The mixture A₅B₂C₂ in a one-dimensional trap, with contact forces

Five bosons A of mass 6, two bosons B of mass 1 and two bosons C of mass 6 move in ℝ, each with p²/2m + ½mx² (ħ = ω = 1). A pair at distance r has V = −0.25δ(r) for AA, V = −δ(r) for AB, V = δ(r) for AC, V = −0.25δ(r) for BB, V = −0.75δ(r) for BC and V = −0.25δ(r) for CC. E is the ground-state energy.

Bounds, including those on the pairs' levels, are rounded outwards (lower ones down, upper ones up). The gap and percentages come from the printed numbers.

The total mass is 30 + 2 + 12 = 44. Post's identity makes H − 1/2 a sum of pair terms ½wp² + ½kr² + V, with k = mm′/44 and w = (m + m′)²/(44mm′). For gδ(r) the lowest level is η√(wk), where 2Γ(¾ − η/2)/Γ(¼ − η/2) = −γ and γ = g/(w³k)^¼.
pair | number | k | w | √(wk) | γ | η | level ≥
AA | 10 | 9/11 | 1/11 | 0.2727 | −1.5877 | −1.1759 | −0.3207
AB | 10 | 3/22 | 49/264 | 0.159091 | −5.8194406 | −16.925574 | −2.6928
AC | 10 | 9/11 | 1/11 | 0.2727 | 6.351 | 1.3353 | 0.3641
BB | 1 | 1/44 | 1/11 | 0.045455 | −3.889087 | −7.54609 | −0.3431
BC | 4 | 3/22 | 49/264 | 0.15909 | −4.36458 | −9.51172 | −1.5133
CC | 1 | 9/11 | 1/11 | 0.2727 | −1.5877 | −1.1759 | −0.3207
So E ≥ 0.5 − 10 × 0.3207 − 10 × 2.6928 + 10 × 0.3641 − 0.3431 − 4 × 1.5133 − 0.3207 = −32.7110.

The internal kinetic energy of A₅, B₂ and C₂ can be reshared, since any normalized mix of pᵢ − P/N, pⱼ − P′/N′ and two species' relative momentum is conjugate to r, with P and P′ their total momenta. A share s from N bosons of total mass M gives like pairs w = 4s/M, and n unlike pairs √w = Σ√(s(N − 1)²/Mn) + √((M + M′)²/44MM′n). A gives 0.499 (was 15/22) to AA, 0.482 (was 1/22) to AB and 0.019 (was 3/11) to AC; B gives 0.757 (was 15/22) to AB, 0.045 (was 1/22) to BB and 0.198 (was 3/11) to BC; C gives 0.101 (was 15/22) to AC, 0.656 (was 1/22) to BC and 0.243 (was 3/11) to CC (0.19 s to optimize).
pair | w, rounded down | √(wk) | γ | η | level ≥
AA | 0.499 × 2/15 ≥ 0.066533 | 0.23332 | −2.00655 | −1.95581 | −0.4564
AB | [√(0.482 × 4/75) + √(0.757 × 1/20) + √(32/825)]² ≥ 0.30451 | 0.20377 | −4.014433 | −8.04242 | −1.6389
AC | [√(0.019 × 4/75) + √(0.101 × 1/120) + √(49/4400)]² ≥ 0.027680 | 0.1505 | 15.49 | 1.4291 | 0.2150
BB | 0.045 × 2 ≥ 0.090000 | 0.045227 | −3.918513 | −7.66121 | −0.3465
BC | [√(0.198 × 1/8) + √(0.656 × 1/48) + √(49/1056)]² ≥ 0.23974 | 0.1808 | −3.6023 | −6.4692 | −1.1697
CC | 0.243 × 1/3 ≥ 0.081000 | 0.25743 | −1.731266 | −1.42505 | −0.3669
Now E ≥ 0.5 − 10 × 0.4564 − 10 × 1.6389 + 10 × 0.2150 − 0.3465 − 4 × 1.1697 − 0.3669 = −23.6952.

From above take exp(−½Σar²), with a = 5.1 for AA, 2.6 for AB, 0.085 for AC, 0.39 for BB, 0.09 for BC and 2.1 for CC. A pair has ⟨r²⟩ = (1/2)R and ⟨δ⟩ = 1/√(πR), where R is its resistance in a network of conductances a. Modes within A have stiffness 5 × 5.1 + 2 × 2.6 + 2 × 0.085 = 30.87, within B have stiffness 5 × 2.6 + 2 × 0.39 + 2 × 0.09 = 13.96 and within C have stiffness 5 × 0.085 + 2 × 0.09 + 2 × 2.1 = 4.805. Energies are rounded up.
pair | R | (1/4)a(1/m + 1/m′) | (1/4)kR | ⟨V⟩ | all such pairs
AA | 2/30.87 ≈ 0.06479 | 0.4250 | 0.0133 | −0.5541 | −1.1580
AB | (4/5)/30.87 + (1/2)/13.96 + 1/26.253 ≈ 0.09982 | 0.7584 | 0.0035 | −1.7857 | −10.2380
AC | (4/5)/30.87 + (1/2)/4.805 + 1/1.205 ≈ 0.9598 | 0.0071 | 0.1964 | 0.5759 | 7.7940
BB | 2/13.96 ≈ 0.14327 | 0.1950 | 0.0009 | −0.3726 | −0.1767
BC | (1/2)/13.96 + (1/2)/4.805 + 1/1.1831 ≈ 0.9851 | 0.0263 | 0.0336 | −0.4263 | −1.4656
CC | 2/4.805 ≈ 0.4162 | 0.1750 | 0.0852 | −0.2186 | 0.0416
With the centre of mass, E ≤ −4.7027.

So −23.6952 ≤ E ≤ −4.7027. The gap 18.9925 is 60% of the trial state's Σ|⟨V⟩| = 31.5, and resharing closed 32% of Post's. Gaussians of the unrounded widths overshoot the reshared levels by totals of 1.7233 for AA, 6.1933 for AB, 5.6451 for AC, 0.1318 for BB, 3.3514 for BC and 0.2822 for CC, leaving 1.6654 for the trial state's extra kinetic energy and rounding. Attraction wins, as E is below the free 4.5. Without the trap this state has internal energy −7.555 or less, so some of the atoms bind by themselves.

Changing only AB gives:
V for AB | A's share to AB | Post | reshared | upper
δ(r) | 0.02 | −3.681 | −0.694 | 10.433
−0.5δ(r) | 0.253 | −12.472 | −9.870 | 2.535
−2δ(r) | 0.691 | −113.536 | −67.562 | −29.119